Delsarte–Yudin and Cohn–Woo three-point bounds for 32 particles on the sphere S⁴ with the softened repulsion 1/(r² + 0.4)^(3/2)

N = 32 classical particles lie on the unit sphere in ℝ⁵, and r is the chord between two. The energy E sums 1/(r² + 0.4)^(3/2) over all 496 pairs, and E₀ is its minimum.

Bounds are rounded outwards (lower ones down, upper ones up). The percentages that pairs and triples leave or close come from the printed bounds, and shares of the slack are rounded so that they add up.

With t = x·y = 1 − r²/2, a pair has f(t) = 1/(2.4 − 2t)^(3/2). The zonal polynomials of S⁴ are P₁ = t, P₂ = (5t² − 1)/4, P₃ = (7t³ − 3t)/4, P₄ = (21t⁴ − 14t² + 1)/8, P₅ = (33t⁵ − 30t³ + 5t)/8, P₆ = (429t⁶ − 495t⁴ + 135t² − 5)/64, … By the addition theorem, each structure factor S_k = 1 + (1/16) Σ_pairs P_k(t) is a sum of squares. For h = Σ c_k P_k,
E = 512 c₀ − 16 h(1) + Σ_pairs (f − h) + 16 Σ_(k≥1) c_k S_k,
so E₀ ≥ 512 c₀ − 16 h(1) if h ≤ f and c₁, c₂, … ≥ 0.

Where should h touch f? The uniform moments are ⟨t^j⟩ = 0, 1/5, 0, 3/35, 0, 1/21, … If S₁ to S_m vanished, a particle's 31 partners would have Σ t^j = 32⟨t^j⟩ − 1 = −1, 27/5, −1, 61/35, −1, 11/21, … up to j = m. Rule m, the Gauss or Radau quadrature for these sums, puts w partners at each root t of a polynomial. As f's derivatives are nonnegative, its Hermite interpolant there is an h ≤ f. Each has c_k ≥ 0, and proves E₀ ≥ 16 Σ w f. The last column is the rule's own 1 + Σ w P_(m+1)(t), which no real configuration can make negative. All entries are calculated from the unrounded t and w.
m | polynomial | t (w) | f(t) | lower bound | S_(m+1)
1 | 31t + 1 | −1/31 (31) | 0.2585 | 128.1 | −6.7
2 | (t + 1)(75t − 11) | −1 (4.84), 0.147 (26.16) | 0.1083, 0.3270 | 145.2 | −6.6
3 | 65t² + 10t − 11 | −0.495 (13.85), 0.342 (17.15) | 0.1602, 0.4445 | 157.49 | −1.8
4 | (t + 1)(77t² − 2t − 11) | −1 (1.13), −0.365 (15.28), 0.391 (14.59) | 0.1083, 0.1806, 0.4860 | 159.579 | −0.39
5 | 42t³ + 35t² − 8t − 5 | −0.898 (1.85), −1/3 (14.95), 0.398 (14.19) | 0.1164, 0.1862, 0.4921 | 159.757 | 3.5
At m = 6, the rule has a root outside (−1, 1). Rule 5 has S₇ = 1.6, S₈ = −0.71, S₉ = 0.86, S₁₀ = 1.2, S₁₁ = 1.2. Imposing S_k ≥ 0 up to k = 20 gives 159.772.

For an explicit h of degree 5, round the nodes to −0.9, −0.9, −0.3, −0.3, 0.4, 0.4 (doubled where h is tangent). Calculated unrounded and shown to 6 decimals, f's divided differences are
order 0: 0.116179, 0.116179, 0.19245, 0.19245, 0.494106, 0.494106
order 1: 0.082985, 0.127119, 0.19245, 0.430937, 0.926449
order 2: 0.073557, 0.108885, 0.340695, 0.707874
order 3: 0.058879, 0.178316, 0.524541
order 4: 0.091874, 0.266327
order 5: 0.134194
h = 0.116179 + 0.082985(t + 0.9) + 0.073557(t + 0.9)² + 0.058879(t + 0.9)²(t + 0.3) + 0.091874(t + 0.9)²(t + 0.3)² + 0.134194(t + 0.9)²(t + 0.3)²(t − 0.4)
= 0.267538 + 0.329409t + 0.359791t² + 0.416256t³ + 0.360263t⁴ + 0.134194t⁵
= 0.370376 + 0.539755 P₁ + 0.479973 P₂ + 0.307572 P₃ + 0.137243 P₄ + 0.032532 P₅.
Here f − h = (t + 0.9)²(t + 0.3)²(t − 0.4)² f⁽⁶⁾(ξ)/720 ≥ 0, h(1) = 1.867451 and E₀ ≥ 159.75.

Could real particles follow rule 5? Call its shells A, B, C. The polynomials ℓ_a = Σ ℓ_ak P_k that are 1 on shell a and 0 on the others are 0.0922 − 0.0881 P₁ + 1.0939 P₂, 0.3808 − 1.2115 P₁ − 1.9385 P₂, 0.5271 + 1.2997 P₁ + 0.8445 P₂. Sums of their products would be uniform averages, so a pair in shell c, at t, would carry 32 Σ ℓ_ak ℓ_bk P_k(t)/n_k − ℓ_a(1)δ_bc − ℓ_b(1)δ_ac triangles with the other sides a and b, where n_k = 1, 5, 14 counts harmonics. The table uses the unrounded t and ℓ, and takes each triangle on one of its sides.
ab on c | Gram determinant | count
AA on A | −2.865 | 0.103
AB on A | −1.261 | −0.393
AC on A | −0.129 | 1.141
BB on A | −0.228 | 2.712
BC on A | 0.163 | 12.635
CC on A | −0.407 | 0.419
BB on B | 0.593 | 6.092
BC on B | 0.708 | 7.526
CC on B | 0.467 | 5.105
CC on C | 0.651 | 7.762
The count is negative for AB on A. The count is positive, although a negative determinant forbids the triangle, for AA on A, AC on A, BB on A and CC on A.

For three distinct particles x, y, z let u = x·y, v = x·z, p = y·z − uv and q = (1 − u²)(1 − v²). The zonal polynomials of the azimuths about x become Q₀ = 1, Q₁ = p, Q₂ = (4p² − q)/3, Q₃ = 2p³ − pq, Q₄ = (16p⁴ − 12p²q + q²)/5, Q₅ = (16p⁵ − 16p³q + 3pq²)/3, … Averaged over triples, M_k[i, j] = 30⟨u^i v^j Q_k⟩ + ⟨u^(i+j) (1 − u²)^k⟩ is positive semidefinite, by the same addition theorem, and the Gram determinant requires q ≥ p². A semidefinite program adds this up to total degree D, and interval arithmetic verifies its bound.
D | moments | nearest shells t (w) with w > 0.06, uncertified | lower bound | seconds
10 | 66 | −1 (0.6), −0.94 (0.6), −0.43 (10.2), −0.18 (5.8), 0.4 (13.8) | 159.836 | 1.6
12 | 101 | …, −0.46 (7.3), −0.27 (7.7), 0.07 (1.3), 0.4 (12.9), 0.5 (0.7) | 159.8886 | 1.0
14 | 146 | …, −0.36 (10.6), −0.11 (2.6), 0.27 (2.1), 0.41 (11.9), 0.57 (0.1) | 159.9127 | 3.3
16 | 203 | …, −0.41 (11.4), −0.2 (2.8), −0.01 (1.8), 0.37 (7.3), 0.44 (6.4) | 159.9304 | 22

The best of 1000 numerical descents has, numerically, 2 kinds of site (20 + 12). Its pairs lie at t = −1 (×16), −0.447 (×120), −1/3 (×90), −1/5 (×30), 1/5 (×30), 1/3 (×90), 0.447 (×120), where f = 0.1083, 0.1672, 0.1862, 0.2134, 0.3536, 0.4382, 0.5413 (at the unrounded t). Its verified energy gives 159.9304 ≤ E₀ ≤ 159.9662. Random positions average 195.01, so the correlation energy (the amount that the upper bound saves) is 35.04. Pairs alone leave 0.55% of the correlation energy. Triples close 33.0% of that at D = 10, 60.0% at D = 12, 72.5% at D = 14 and 81.6% at D = 16, leaving 0.10%.

At D = 12 the gain over pairs (uncertified) falls to 92% without M₀, 25% without M₁, 52% without M₂ and 71% without M₃. It stays above 95% without any one of q ≥ p², M₄ and M₅. These tests don't cover the other constraints. At D = 16, S₁ to S₉ are 0, 0.00046, 0, 0.0019, 0.054, 3.8, 0.38, 0.79, 0.083 in the relaxed optimum (where 0 means under 10⁻⁴) and 0, 0, 0, 0.0053, 0, 4.1, 0, 0.95, 0 in the trial. On the trial, the certificate's slack comes from penalized triangles (47%), M₄ (22%), M₃ (17%), M₀ (12%) and smaller terms (2%). No pair's slack can exceed the gap, so interval bounds on it show that a ground state has every r ≥ 0.36.